Weighted cluster bounds for the ionic Hubbard model on the honeycomb lattice at n = 9/8

Spin-½ electrons move on an infinite two-dimensional lattice with sites A and B in each cell. Each cell's bonds, with the far end's cell offset in brackets, are A–B, B–A(1,0), B–A(0,1). Each site has three bonds.

  H = −Σ_bonds t T_ij + Σ_sites [U d_i + ε n_i],

with T_ij = Σ_σ (c†_iσ c_jσ + h.c.), n_i = n_i↑ + n_i↓ and d_i = n_i↑ n_i↓. Here t = 1 and U = 4; ε = 1 on A; ε = −1 on B. There are n = 9/8 electrons per site, or 9/4 per cell, and e is the ground-state energy per site. How well do clusters of 2 to 8 sites, and stars, bound e from below?

Bounds are rounded outwards (lower ones down, upper ones up), and levels are rounded down unless marked “about”. Unless stated otherwise, gaps and percentages come from the printed numbers.

Single bonds. Sharing each site's terms equally among its bonds writes H as a sum of two-site operators h.
  3 per cell (1 = A, 2 = B): h = −T_12 + (4/3)(d_1 + d_2) + (1/3) n_1 − (1/3) n_2. Its covalent and two ionic singlets form [[0, −√2, −√2], [−√2, 2, 0], [−√2, 0, 2/3]]. With N = 0 to 4 electrons the lowest levels are 0, −(1/3)√10 ≥ −1.0541, −1.4966, 4/3 − (1/3)√10 ≥ 0.2792 and 8/3.
A bond holds N = 9/4 on average, and the cheapest mixture has N = 2 and 3, with weights 3/4 and 1/4, so e ≥ 3/2 × [3/4 × (−1.4966) + 1/4 × (0.2792)] ≥ −1.5790.

Stars. Give each site its own terms, with μ = 2.5, and half of each of its bonds. Its neighbours then enter through a single orbital 2, with hopping ½√(Σt²).
  A: Σt² = 3 × 1², so h = −√0.75 T_12 + 4 d_1 − 1.5 n_1, with lowest levels 0, −0.75 − 0.25√21 ≥ −1.8957, −2.5211, −0.25 − 0.25√37 ≥ −1.7707 and 1 for N = 0 to 4.
  B: Σt² = 3 × 1², so h = −√0.75 T_12 + 4 d_1 − 3.5 n_1, with lowest levels 0, −1.75 − 0.25√61 ≥ −3.7026, −4.7010, −3.25 − 0.25√13 ≥ −4.1514 and −3 for N = 0 to 4.
So e ≥ [−2.5211 − 4.7010 + 2.5 × 2.25]/2 ≥ −0.7986.

Upper bounds come from trial states. Uncorrelated sites, filled at random so as to minimize just the on-site terms, have energy 0.375. A Hartree–Fock state (local spins up to 0.26, a net spin of 0.06 per site) gives e ≤ −0.4079. Separate strips holding 11/12 of the bonds, in matrix-product states of bond dimension 120, give e ≤ −0.4465. A gap is the distance from a lower bound to −0.4465, relative to the energy 0.375 + 0.4465 = 0.8215 gained over the uncorrelated sites.

Anderson's clusters. Averaging a ground state over the lattice's symmetries keeps its energy and gives equivalent terms equal means. So if a cluster operator h has the same total coefficient, for each type of term, as one cell of H − μ Σ n_i, then 2e − 2.25μ = ⟨h⟩, which is at least the lowest level λ of h over all sectors of particle number and Sᶻ. Each bound has its own best μ, and a cluster's means refer to a mixture of the lowest states of h with the right density. The table gives the lower bound on e when each total is shared equally, and when the shares are optimized. Sites are named by position, so B10 is site B of cell (1,0).
row | sites | shape | bonds | largest sector | equal weights | optimized | gap | seconds
(a) | A00 B00 A01 | path | 2 | 9 | −1.1002 | −1.1002 | 80% | <0.1
(b) | A00 B00 A01 A10 | star | 3 | 36 | −0.8340 | −0.8340 | 47% | <0.1
(c) | A01 B01 A10 B10 A11 | path | 4 | 100 | −1.0029 | −0.9598 | 62% | <0.1
(d) | A00 B00 A01 B01 A10 | tree | 4 | 100 | −0.9343 | −0.7932 | 42% | 0.1
(e) | B00 A01 B01 A10 B10 A11 | 6-ring | 6 | 400 | −0.8266 | −0.8266 | 46% | 0.1
(f) | A01 B01 A02 B10 A11 B11 | tree | 5 | 400 | −0.9046 | −0.7438 | 36% | 0.3
(g) | A00 B00 A01 B01 A10 B10 A11 | 6-ring, one dangling site | 7 | 1225 | −0.8241 | −0.7494 | 37% | 0.8
(h) | A01 B01 A02 B02 B10 A11 B11 | tree | 6 | 1225 | −0.9402 | −0.7342 | 35% | 1
(i) | A01 B01 A02 B02 B10 A11 B11 A12 | 6-ring, two dangling sites | 8 | 4900 | −0.8484 | −0.7260 | 34% | 22
(j) | A01 B01 A02 A10 B10 A11 B11 A20 | tree | 7 | 4900 | −0.8191 | −0.7021 | 31% | 4
With equal weights (c), (d), (f), (h) and (i) each lose to some smaller cluster. Optimized, (d) with 5 sites beats every equal-weight row. At equal size, optimized (f) beats (e), (h) beats (g) and (j) beats (i) despite having fewer bonds.

Number the sites as listed, from 1. Row (c) has bonds 12 25 34 45. Its optimized weights, at μ = 3.1, round to
  h = −1.07(T_12 + T_34)/2 − 1.93(T_25 + T_45)/2 + 1.17(d_1 + d_3)/2 + 2.83 d_5 + 4(d_2 + d_4)/2 − 0.64(n_1 + n_3)/2 − 1.46 n_5 − 4.1(n_2 + n_4)/2.
With 0, 1, 2, … electrons the lowest levels are about 0.00, −3.21, −5.94, −7.59, −8.61, −8.894, −8.895, −8.52, −7.97, −6.64, −4.40. The proved minimum gives e ≥ [−8.8954 + 3.1 × 2.25]/2 = −0.9602. A separate certificate, not shown, has less rounded coefficients, and its own minimum over all particle numbers gives −0.9598.

Row (d) has bonds 12 23 25 34. Its optimized weights, at μ = 3.21, round to
  h = −1.66(T_12 + T_25)/2 − 1.08 T_23 − 0.26 T_34 + 1.41(d_1 + d_5)/2 + 2.59 d_3 + 3.84 d_2 + 0.16 d_4 − 0.95(n_1 + n_5)/2 − 1.26 n_3 − 3.97 n_2 − 0.24 n_4.
The levels are about 0.00, −4.65, −7.31, −8.06, −8.47, −8.808, −8.810, −8.73, −8.38, −6.96, −4.84. The proved minimum gives e ≥ [−8.8101 + 3.21 × 2.25]/2 = −0.7938. A separate certificate with less rounded coefficients gives −0.7932.

Row (f) has bonds 12 23 25 45 56. Its optimized weights, at μ = 2.94, round to
  h = −1.15(T_12 + T_23)/2 − 1.05 T_25 − 0.8(T_45 + T_56)/2 + 0.76(d_1 + d_3)/2 + 3.24 d_5 + 3.42 d_2 + 0.58(d_4 + d_6)/2 − 0.51(n_1 + n_3)/2 − 1.43 n_5 − 3.46 n_2 − 0.48(n_4 + n_6)/2.
The levels are about 0.00, −4.07, −6.53, −7.20, −7.72, −7.92, −8.103, −8.102, −8.102, −7.82, −7.48, −6.20, −3.76. The proved minimum gives e ≥ [−8.1030 + 2.94 × 2.25]/2 = −0.7440. A separate certificate with less rounded coefficients gives −0.7438.

Row (j) has bonds 12 23 26 45 56 58 67. In its certificate, at μ = 3.05, h is the sum over rows of the coefficient times the average of the operators.
operators | equal share | mean at equal shares (uncertified) | optimized coefficient, rounded
T_ij, total −3:
  T_12, T_23, T_45, T_58 | 4/7 | 1.10 | −1.31
  T_26, T_56 | 2/7 | 0.78 | −1.41
  T_67 | 1/7 | 1.31 | −0.28
d_i on A, total 4:
  d_1, d_3, d_4, d_8 | 4/5 | 0.07 | 0.97
  d_6 | 1/5 | 0.15 | 3.03
d_i on B, total 4:
  d_2, d_5 | 2/3 | 0.35 | 3.79
  d_7 | 1/3 | 0.48 | 0.21
n_i on A, total −2.05:
  n_1, n_3, n_4, n_8 | 4/5 | 0.91 | −0.6
  n_6 | 1/5 | 0.90 | −1.45
n_i on B, total −4.05:
  n_2, n_5 | 2/3 | 1.28 | −3.79
  n_7 | 1/3 | 1.46 | −0.26
The levels are about 0.00, −2.76, −5.09, −6.59, −7.41, −7.75, −8.03, −8.15, −8.265, −8.269, −8.268, −8.19, −8.08, −7.76, −7.34, −6.31, −4.20. The proved minimum gives e ≥ [−8.2692 + 3.05 × 2.25]/2 ≥ −0.7034. A separate certificate with less rounded coefficients gives −0.7021. Equal weights let ⟨T_67⟩ exceed ⟨T_26⟩ by 0.53, and the optimum brings both to about 0.98.

Reweighting (j) gains 0.1170, or 31% of its gap at equal weights. By the unrounded bounds of separate runs, reweighting only T_ij gives 26% of that gain, only n_i gives 6% and only d_i gives 4%. Reweighting all but T_ij gives 32%, all but n_i gives 43% and all but d_i gives 34%.

The gap 0.2556 of (j) splits among the terms of H by the difference of their uncertified means:
term | coefficient per site | mean in the bound | in the best trial state | part of the gap
T_ij | −1.5 | 0.982 | 0.798 | 0.276
d_i on A | 2 | 0.107 | 0.095 | −0.024
d_i on B | 2 | 0.378 | 0.393 | 0.030
n_i on A | 0.5 | 0.925 | 0.899 | −0.013
n_i on B | −0.5 | 1.325 | 1.351 | −0.013

Result: −0.7021 ≤ e ≤ −0.4465, a gap of 31%. The lower bound comes from the separate certificate for row (j). The best mean-field energy found, −0.4079, is too high by 0.0386 to 0.2942.